Blume–Capel model on the stretched diamond lattice, with J₁, J₂, h and D

The infinite stretched diamond lattice has sites (0,0,0), (1,1,1), repeated with periods (2,2,0), (2,−2,0) and (2,0,2), with metric R² = x² + y² + 3z². Each site has a spin S = 0 or ±1, and H = Σ J SᵢSⱼ + Σ D Sᵢ² − Σ h Sᵢ, counting each pair once, with couplings labelled by symmetry class.

class | R² | example | pairs per site
1 | 5 | (0,0,0) to (1,1,1) | 2
2 | 8 | (0,0,0) to (2,2,0) | 2

Bound the ground-state energy per site, E₀, for (J₁, J₂, h, D) = (3, 1, 16, 1), (5, 3, 4, 1) and (3, 1, 1, 4).

With spatial averages M = ⟨S⟩, Q = ⟨S²⟩ and C = ⟨SᵢSⱼ⟩, the energy per site is E = 2J₁C₁ + 2J₂C₂ − hM + DQ. An inequality that holds in every state of a small cluster can be averaged over all the cluster's symmetry images. That makes it a linear constraint on these moments in any configuration, periodic or not. Below, a, b, c, … are the values on a cluster's sites, in order, and brackets give the classes of their pairs. Each step adds a constraint that the last optimum violates, and minimizes E again. The steps were picked from a wider search, with the final certificate known.

For (3, 1, 16, 1), E = −16M + Q + 6C₁ + 2C₂. Term by term, E ≥ −24 at the moments (M, Q, C₁, C₂) = (1, 0, −1, −1).
On the site a (0,0,0), the integer N = a has ⟨N⟩ = M and ⟨N²⟩ = Q, so N(N−1) ≥ 0 gives L₁ = −M + Q ≥ 0. It was −1 at the last optimum; now linear programming gives E ≥ −23 at (1, 1, −1, −1).
On (0,0,0), (1,1,1) [in class 1], (a+b−1)(a+b−2) ≥ 0 gives L₂ = 1 − 3M + Q + C₁ ≥ 0. It was −2; now E ≥ −37/3 at (1/3, 1, −1, −1).
On the sites of L₂, (a+b)(a+b−1) ≥ 0 gives L₃ = −M + Q + C₁ ≥ 0. It was −1/3; now E ≥ −12 at (1/2, 1, −1/2, −1).
On (0,0,0), (2,2,0) [in class 2], (a+b−1)(a+b−2) ≥ 0 gives L₄ = 1 − 3M + Q + C₂ ≥ 0. It was −1/2; now E ≥ −11 at (1/2, 1, −1/2, −1/2).
On the sites of L₂, −a − b + ab ≥ −1 in all 3² states, so L₅ = 1 − 2M + C₁ ≥ 0. It was −1/2; now E ≥ −25/3 at (1/3, 1, −1/3, −1).
On the sites of L₄, −a − b + ab ≥ −1 in all 3² states, so L₆ = 1 − 2M + C₂ ≥ 0. It was −2/3; now E ≥ −15/2 at (1/2, 1/2, 0, 0).
On the triangle a (0,0,0), b (2,2,0), c (1,1,1) [ac, bc in class 1; ab in 2], (a+b+c−1)(a+b+c−2) ≥ 0 gives L₇ = 2 − 9M + 3Q + 4C₁ + 2C₂ ≥ 0. It was −1; now E ≥ −22/3 at (2/3, 2/3, 1/3, 1/3).
The certificate is E + 22/3 = (1/2)L₁ + (16/3)L₅ + (5/3)L₆ + (1/6)L₇, in which no term is negative. From above, a search of periodic cells suggests S = 0 where y ≡ 0 mod 3; otherwise S = +1 (6-site cell). Per cell SᵢSⱼ sums to 4 over 12 and 4 over 12 pairs, which matches the optimum, so E₀ = −22/3.
Relative to the ordering energy (a uniformly random configuration’s energy minus this one’s), 2/3 + 22/3 = 8, the gap went 208%, 196%, 63%, 58%, 46%, 13%, 2.1%, 0, and dropping one constraint reopens it to 17% (L₅), 5.8% (L₆) or 2.1% (L₇). Dropping just L₁ costs nothing. For general couplings the multipliers are (h + D − 4J₁ − 4J₂)/2 on L₁, (2h − 2J₁ − 8J₂ − 2D)/3 on L₅, (2J₂ + h − 4J₁ − D)/3 on L₆ and (4J₁ + 4J₂ − h + D)/6 on L₇. Varying h alone, the proof holds for 15 ≤ h ≤ 17. Below 15 the structure is beaten by S = −1 where y ≡ 0 mod 3; otherwise S = +1 (6-site cell), with moments (1/3, 1, −1/3, −1/3). Above 17 it is beaten by S = +1 everywhere, with moments (1, 1, 1, 1).

For (5, 3, 4, 1), E = −4M + Q + 10C₁ + 6C₂. With L₁ to L₇, E ≥ −131/9 at (−1/9, 1, −1, −1).
On the sites of L₇, (2a+2b+c)(2a+2b+c−1) ≥ 0 gives L₈ = −5M + 9Q + 8C₁ + 8C₂ ≥ 0. It was −58/9; now E ≥ −39/4 at (0, 1, −1, −1/8).
On the sites of L₇, (a+b+c)(a+b+c+1) ≥ 0 gives L₉ = 3M + 3Q + 4C₁ + 2C₂ ≥ 0. It was −5/4; now E ≥ −283/33 at (5/33, 1, −23/33, −1/3).
On the sites of L₇, (a+b+c)(a+b+c−1) ≥ 0 gives L₁₀ = −3M + 3Q + 4C₁ + 2C₂ ≥ 0. It was −10/11; now E ≥ −29/4 at (0, 1, −3/8, −3/4).
On the sites of L₇, ab + ac + bc ≥ −1 in all 3³ states, so L₁₁ = 1 + 2C₁ + C₂ ≥ 0. It was −1/2; now E ≥ −17/3 at (1/3, 1, −1/3, −1/3).
The certificate is E + 17/3 = L₆ + (2/3)L₁₀ + (11/3)L₁₁ + (1 − Q). Take S = −1 where y ≡ 0 mod 3; otherwise S = +1 (6-site cell). Per cell SᵢSⱼ sums to −4 over 12 and −4 over 12 pairs, which matches the optimum, so E₀ = −17/3.
Relative to the ordering energy, 2/3 + 17/3 = 19/3, the gap went 140%, 64%, 46%, 25%, 0, and dropping one constraint reopens it to 7.9% (L₆), 1.1% (L₁₀) or 25% (L₁₁). For general couplings the multipliers are 2J₂ − J₁ on L₆, (2J₁ − 4J₂ + h)/3 on L₁₀, (8J₂ − J₁ − 2h)/3 on L₁₁ and 2J₁ − 4J₂ + h − D on (1 − Q). Varying h alone, the proof holds for 3 ≤ h ≤ 19/2.

For (3, 1, 1, 4), E = −M + 4Q + 6C₁ + 2C₂. With L₁ to L₁₁, E ≥ −2/3 at (0, 2/3, −2/3, 1/3).
On the sites of L₇, a² + b² + 2c² + 2ab + 3ac + 3bc ≥ 0 in all 3³ states, so L₁₂ = 2Q + 3C₁ + C₂ ≥ 0. It was −1/3; now E ≥ −1/6 at (1/6, 5/6, −2/3, 1/3).
On a (−2,−2,0), b (0,0,0), c (2,2,0), d (4,4,0), e (−3,−3,1), f (−1,−1,1), g (1,1,1), k (3,3,1), l (5,5,1), add these lines, whose means follow the arrows:
  −(e + l) − 2(a + b + c + d + f + g + k) → −16M
  4(a² + b² + c² + d² + f² + g² + k²) + e² + l² → 30Q
  6(af + bf + bg + cg + ck + dk) + 4(ae + dl) → 44C₁
  2(ab + bc + cd + ef + fg + gk + kl) → 14C₂
Over 3⁹ states the least sum is 0, so L₁₃ = −8M + 15Q + 22C₁ + 7C₂ ≥ 0. It was −7/6; now E ≥ −1/27 at (1/27, 19/27, −11/27, −5/27).
The certificate is E + 1/27 = (1/27)L₁₀ + (1/27)L₁₁ + (10/9)L₁₂ + (1/9)L₁₃. Take S = −1 where x ≡ 0 mod 2; otherwise S = +1 (2-site cell). Per cell SᵢSⱼ sums to −4 over 4 and 4 over 4 pairs, and the moments are (0, 1, −1, 1), so −1/27 ≤ E₀ ≤ 0. The gap, (1/27)·1 = 1/27, comes from L₁₀ = 1. The search did not close it.
Relative to the ordering energy, 8/3, the gap went 25%, 6.3%, 1.4%, and dropping one constraint widens it to 1.6% (L₁₀), 2.0% (L₁₁), 9.2% (L₁₂) or 6.3% (L₁₃).

The searches whose results were kept took 0.7 s.